Band minimum with Rashba spin–orbit coupling, in a hexagonal lattice with plane group p6

A spin-½ particle in the infinite plane has H = p² + 0.5 p₁σy − 0.5 p₂σx + V, where p₁ and p₂ are the components of −i∇ along ∇x and across it (on the side of ∇y), and

V = 0.2 C₁ + 0.2 C₂ − 0.1 C₃
C₁ = cos x + cos y + cos(x − y)
C₂ = cos(2x − y) + cos(x − 2y) + cos(x + y)
C₃ = cos(3x − y) + cos(2x − 3y) + cos(x + 2y)

The coordinates are the phases bᵢ·r of the cell's reciprocal basis, so ∇² = ∂x² + ∂x∂y + ∂y², with energies in units of ħ²b₁²/2m. Reciprocal vectors G = (h, j) have integer entries, and |G|² = h² + hj + j². Bound its least energy E₁ over all Bloch vectors.

Bounds are rounded outwards (lower ones down, upper ones up), and squared distances are rounded up. Percentages come from the printed numbers.

Term by term V ≥ −(0.2×3 + 0.2×3 + 0.1×3) = −1.5, and subdividing the cell proves V ≥ v = −0.533. First bound E₀, the least energy of p² + V, whose eigenfunction is positive and so fully symmetric.

function | t = p² | mean square
f₁ = 1 | 0 | 1
f₂ = cos x + cos y + cos(x − y) | 1 | 3/2
f₃ = cos(2x − y) + cos(x − 2y) + cos(x + y) | 3 | 3/2
f₄ = cos 2x + cos 2y + cos(2x − 2y) | 4 | 3/2
f₅ = cos(3x − y) + cos(2x − 3y) + cos(x + 2y) | 7 | 3/2
f₆ = cos(3x − 2y) + cos(2x + y) + cos(x − 3y) | 7 | 3/2
f₇ = cos 3x + cos 3y + cos(3x − 3y) | 9 | 3/2
f₈ = cos(4x − 2y) + cos(2x − 4y) + cos(2x + 2y) | 12 | 3/2
f₉ = cos(4x − y) + cos(3x − 4y) + cos(x + 3y) | 13 | 3/2

C₁f₁ = f₂
C₂f₁ = f₃
C₃f₁ = f₅
Vf₁ = 0.2 f₂ + 0.2 f₃ − 0.1 f₅
C₁f₂ = (3/2) f₁ + f₂ + f₃ + (1/2) f₄
C₂f₂ = f₂ + f₄ + (1/2) f₅ + (1/2) f₆
C₃f₂ = (1/2) f₃ + (1/2) f₄ + (1/2) f₆ + (1/2) f₇ + (1/2) f₈ + (1/2) f₉
Vf₂ = 0.3 f₁ + 0.4 f₂ + 0.15 f₃ + 0.25 f₄ + 0.1 f₅ + 0.05 f₆ − 0.05 f₇ − 0.05 f₈ − 0.05 f₉

Orthogonal to f₁ and f₂, p² + V ≥ t + v ≥ 3 − 0.533 = 2.467. So E = −0.064 is a lower bound if the Schur complement of p² + V − E on f₁ and f₂ is nonnegative. Each other function lowers that by at most the product of its couplings over t + v − E, which leaves [[a, b], [b, c]], with
a = 0.064 − 0.06/2.531 − 0.015/6.531 ≥ 0.0379
c = 2.196 − 0.03375/2.531 − 0.09375/3.531 − 0.01875/6.531 − 0.00375/8.531 − 0.00375/11.531 − 0.00375/12.531 ≥ 2.1521
|b| = |0.3 − 0.045/2.531 + 0.015/6.531| ≤ 0.2846
As a > 0 and ac ≥ b², E₀ ≥ −0.064. From above, f₁ + u f₂ has energy (0.6 u + 2.1 u²)/(1 + 1.5 u²), and u = −0.14 gives E₀ ≤ −0.041. More functions give −0.05960 ≤ E₀ ≤ −0.05959.

Without V the least energy is min [p² − 0.5 |p|] = −0.0625, so E₁ ≥ −0.5955. Multiplying the minimizing spinor plane wave by that eigenfunction gives E₁ ≤ E₀ − 0.0625 ≤ −0.1220. Completing squares, H = (p₁ + 0.25σy)² + (p₂ − 0.25σx)² − 0.125 + V. A gauge field, even a matrix one, can't bring the kinetic energy below that of the spinor's modulus, so this diamagnetic inequality gives E₁ ≥ E₀ − 0.125 ≥ −0.1846. Or give a share s of p² to the spin terms and the rest to V, and add the two parts' least energies. These rows include the best of s = 0.1, 0.2, …, 0.9:

s | spin part ≥ | lattice part ≥ | E₁ ≥
0.4 | −0.1563 | −0.0843 | −0.2406
0.6 | −0.1042 | −0.1072 | −0.2114
0.8 | −0.0782 | −0.1519 | −0.2301

V's symmetries, with the spin turned to match, and time reversal leave 1/6 of the zone, a triangle with corners Γ = (0, 0), K′ = (2/3, −1/3) and K = (1/3, 1/3). Keep 146 spinor waves, and use H ≥ p² − 0.5 |p| − 0.533 on the rest, with |p| ≥ |G| − max |k|, in a Schur complement at energy 0.4, to get a lower matrix. Cut the domain into cells, and let μ be the lower matrix's least eigenvalue at k, which is at most the lowest band there. For any point c, μ − |k − c|² is concave in k, so its least value at the corners bounds the whole cell. With rounded entries, eight triangles give E₁ ≥ −0.1464:

corners | μ there | c | squared distance to c | least difference
Γ, (1/6, −1/12), (1/6, 1/6) | −0.0679, −0.1156, −0.1255 | (0.17, 0.06) | 0.0427, 0.0211, 0.0111 | −0.1367
(1/6, −1/12), (1/3, −1/6), (1/6, 1/6) | −0.1156, −0.1255, −0.1255 | (0.25, 0) | 0.0209, 0.0209, 0.0209 | −0.1464
(1/6, 1/6), (1/4, 0), (1/3, 1/12) | −0.1255, −0.1263, −0.1113 | (0.21, 0.08) | 0.0057, 0.0048, 0.0157 | −0.1312
(1/6, 1/6), (1/3, 1/12), K | −0.1255, −0.1113, −0.0739 | (0.2, 0.2) | 0.0034, 0.0159, 0.0534 | −0.1289
(1/4, 0), (1/3, −1/6), (1/3, 1/12) | −0.1263, −0.1255, −0.1113 | (0.33, −0.07) | 0.0057, 0.0091, 0.0241 | −0.1354
(1/3, −1/6), (1/2, 0), (1/3, 1/12) | −0.1255, −0.0695, −0.1113 | (0.33, −0.07) | 0.0091, 0.0457, 0.0241 | −0.1354
(1/3, −1/6), K′, (1/2, 0) | −0.1255, −0.0739, −0.0695 | (0.4, −0.18) | 0.0038, 0.0538, 0.0604 | −0.1299
(1/3, 1/12), (1/2, 0), K | −0.1113, −0.0695, −0.0739 | (0.33, 0.13) | 0.0021, 0.0237, 0.0421 | −0.1160

Ritz's value at about (0.294, −0.146), found by the bisection below, gives E₁ ≤ −0.126509. The slack is the distance to the best upper bound, as a share of E₀ − E₁ ≈ 0.0669. Now bisect the worst cell repeatedly, each half keeping its parent's bound if that is better. Here the corner values and distances aren't rounded.

method | E₁ ≥ | slack | time
diamagnetic | −0.1846 | 87% | –
sharing, s = 0.6 | −0.2114 | 127% | –
one triangle | −0.1831 | 85% | 21 ms
eight triangles | −0.1463 | 30% | 0.2 s
30 triangles | −0.1282 | 2.5% | 0.8 s
120 triangles | −0.126547 | 0.057% | 3.5 s
500 triangles | −0.126511 | 0.0030% | 16 s

So −0.126511 ≤ E₁ ≤ −0.126509. At Γ the band is at least −0.0679, so the minimum isn't there. The spin terms gain between 1.07 and 1.08 times what they do without V. At other couplings:

spin–orbit terms times | E₀ − E₁ | without V | a near-best k
0.5 | [0.0165, 0.0166] | 0.0156 | (0.13, 0)
1 | [0.0669, 0.0670] | 0.0625 | (0.29, −0.15)
1.5 | [0.1588, 0.1590] | 0.1406 | (0.33, 0.33)